The number of promoted electrons in GaO⁻ from density matrices under an energy cap

GaO⁻ has a bond of 1.72 Å, with z pointing from Ga to O. Ĥ is the Coulomb Hamiltonian of 8 electrons (32 more are frozen) in 7 orbitals: 9σ² 4π⁴ 10σ² of Hartree–Fock (RHF) in aug-cc-pVDZ, and the 3 virtual combinations closest to the STO-3G space. Its rounded integrals define a finite-basis problem, not the continuum one. Energies are in mEh, with totals counted from E(RHF) = −1998.092 Eh. The Fock levels are 9σ −271 (61% on O), 4π −164 (85% on O), 10σ −106 (75% on Ga), 5π 403 (86% on Ga) and 11σ 668 (73% on Ga). Percentages are uncertified weights of orbitals on atoms and, below, of vectors in excitations i → a of the RHF determinant (only the largest are listed).

ψ is the lowest of 142 ¹A₁ states (in C₂v), and A is the number of promoted electrons, the total occupation of the orbitals that RHF leaves empty. Operators are projected on these states. Enclose ⟨A⟩ in ψ by semidefinite programs over the 209 elements of the one- and two-electron density matrices, given the electron number N, the spin S and an upper bound U on the energy. Bounds are rounded outwards. Widths are taken from the printed bounds; other table entries, intermediate steps and diagnostics use unrounded values.

The one-electron matrix of A has the rounded eigenvalues 0 (×4), 1 (×3). Filling the unrounded ones from either end with 4 pairs gives A₋ = 0 ≤ A ≤ A₊ = 6. Every state has ⟨O†O⟩ ≥ 0 for O ~ aa (D), a†a† (Q) and a†a (G), and ⟨O†O + OO†⟩ ≥ 0 for aaa (T1) and a†aa (T2). For O ~ a†a that keep its spin and spatial symmetry, the eigenstate ψ also obeys 5 Brillouin equations ⟨[Ĥ, O]⟩ = 0 (B) and, being the lowest, stability, ⟨[O†, [Ĥ, O]]⟩ ≥ 0 (St). So ⟨A⟩ lies between the extremes of A over all density matrices that pass these tests and have ⟨Ĥ⟩ ≤ U; no gap is needed. With U = −61.74, from full CI, verified dual solutions give these intervals, whose widths are in units of 0.137, the distance from RHF's 0 to the uncertified true 0.137:
conditions | largest block | seconds | energy ≥ | ⟨A⟩ | width
D and occupations ≤ 2 | 12 | 0.33 | −2475 | [A₋, 5.65] | 41
DQ | 12 | 0.40 | −370 | [0.00, 3.39] | 25
DQG | 17 | 0.77 | −67.6 | [0.07, 0.28] | 1.5
DQG + B | 17 | 0.82 | −67.6 | [0.07, 0.28] | 1.5
DQG + T1 + T2 | 99 | 9.8 | −62.04 | [0.119, 0.160] | 0.30
DQG + T1 + T2 + B | 99 | 9.9 | −62.04 | [0.119, 0.159] | 0.29

B removes under 3% of the DQG width. It cannot raise the energy bound, since the relaxed set is closed under orbital rotations. T1 and T2 take the distance from that bound to U from 5.86 to 0.3, for which a square-root law predicts a width of 0.21×√(0.3/5.86) ≈ 0.048; it is 0.041. Keeping occupations between 0 and 2, DQG + B gives [0.07, 0.30] without D, [0.05, 0.45] without Q and [0.01, 3.26] without G.

On states of this N and S, with the squares O†O sorted by O's spin, the DQG certificates read, with rounded multipliers, A − 0.07 ⪰ 0.00584(U − Ĥ) + squares, whose mean in ψ includes 46% from singlet G, 26% from singlet Q and 14% from triplet Q; and 0.28 − A ⪰ 0.0111(U − Ĥ) + squares, whose mean in ψ includes 43% from singlet G, 33% from singlet Q and 12% from triplet G. DQG's extreme one-electron density matrices (uncertified) differ most in:
element | of A | at the minimum | in ψ | at the maximum
5π (one orbital) | 1 | 0.030 | 0.054 | 0.111
10σ–11σ | 0 | 0.023 | 0.053 | 0.095
4π (one orbital) | 0 | 1.977 | 1.959 | 1.919
10σ | 0 | 1.980 | 1.967 | 1.927
The minimum has |⟨[Ĥ, O]⟩| = 15 for the rotation of 4π into 5π, and a violated doublet T2 condition, led by a†(4π) a(4π) a(5π). The maximum has |⟨[Ĥ, O]⟩| = 17 for the rotation of 10σ into 11σ, and a violated doublet T2 condition, led by a†(4π) a(4π) a(5π).

Looser caps give these intervals, beside the extremes over genuine states under the same cap:
cap U | all ¹A₁ states (uncertified) | DQG | DQG + B | DQG + B + St
none | – | [A₋, A₊] | [A₋, 5.39] | [A₋, 4.23]
0 (RHF) | [0.00, 0.58] | [A₋, 0.68] | [A₋, 0.67] | [A₋, 0.67]
−55.0 (CISD) | [0.06, 0.25] | [0.05, 0.34] | [0.05, 0.34] | [0.05, 0.34]
−61.74 (full CI) | [0.1340, 0.1396] | [0.07, 0.28] | [0.07, 0.28] | [0.07, 0.28]

With no cap, B and St leave 70% of DQG's interval, and B alone 90%. Every other configuration has A ≥ 1, so the RHF determinant has a weight of at least 0.841 in ψ.